Gap of a frustration-free condensate with 4 modes

N bosons with annihilators a, b, c, d have the Hamiltonian H/N, where H = B₁†B₁ + B₂†B₂ + B₃†B₃ + B₄†B₄ + B₅†B₅ + B₆†B₆ + B₇†B₇ and
B₁ = 2a² − ac
B₂ = a² − ad
B₃ = 4a² − c²
B₄ = a² − d²
B₅ = 4ab − c²
B₆ = ad − b²
B₇ = 2bc − c²
Bound the least nonzero level Δ as N → ∞.

All bounds are rounded outwards (lower ones down, upper ones up). The percentage width comes from the printed bounds.

H is a sum of positive terms hᵢⱼ, one for each pair of particles. On monomials in the creation operators it acts by differentiation, and is an integer matrix. Two particles: H = [[44,0,−2,−1,0,0,−8,−2], [0,16,0,0,0,0,−8,0], [−4,0,1,0,0,0,0,0], [−2,0,0,2,−2,0,0,0], [0,0,0,−1,2,0,0,0], [0,0,0,0,0,4,−4,0], [−8,−4,0,0,0,−2,6,0], [−2,0,0,0,0,0,0,2]] on a²,ab,ac,ad,b²,bc,c²,d²; and H = 0 on any other pair. So a pair term has norm at most 45.968.

Upper bounds. A condensate φ on which every B vanishes has zero energy. Move one boson to an eigenvector of the weighted sum of ∇B∇Bᵀ/|φ|². That state is an eigenstate of H/N up to an error of order 1/√N, so each nonzero eigenvalue x is at least Δ. For example, by amplitudes a:b:c:d,
1:1:2:1 has [[90,14,−50,−4], [14,36,−24,−2], [−50,−24,37,0], [−4,−2,0,6]]/7, x(49x³ − 1183x² + 5588x − 4388) = 0, so Δ ≤ 0.9806.

Lower bounds. H² sums products of pair terms that coincide (≥ 0), share one particle (T) or are disjoint (R ≥ 0). If T + tR ≥ κH for n particles and some fixed t, averaging over the n-subsets of N particles gives T + tR(n − 3)/(N − 3) ≥ κH(N − 2)/(n − 2). For large N the left side is at most H², so Δ ≥ κ/(n − 2).

Lower bounds on Δ as n grows. Knabe's version uses only the n-particle gap ε and the pair term's norm, and the other columns are κ/(n − 2):
n | largest matrix | gap ε of H ≥ | Knabe (ε − 45.968)/(n − 2) | t = 0 | t = 1 | t = 100 | seconds
3 | 20 | 0.4563 | none | fails (≈ −8.0) | fails (≈ −8.0) | fails (≈ −8.0) | 0.02
4 | 35 | 1.432 | none | fails (≈ −4.3) | fails (≈ −3.9) | fails (≈ −0.63) | 0.03
5 | 56 | 2.547 | none | fails (≈ −2.7) | fails (≈ −1.9) | 0.881 | 0.04
7 | 120 | 4.755 | none | fails (≈ −1.3) | fails (≈ −0.17) | 0.952 | 0.07
10 | 286 | 7.863 | none | fails (≈ −0.36) | 0.401 | 0.966 | 0.4

So 0.966 ≤ Δ ≤ 0.9806, a width of 1.5% of the upper bound. A worst state (uncertified) at n = 10, t = 100 has mean composition 13:13:53:21%, against 14.3:14.3:57.1:14.3% for the best condensate above.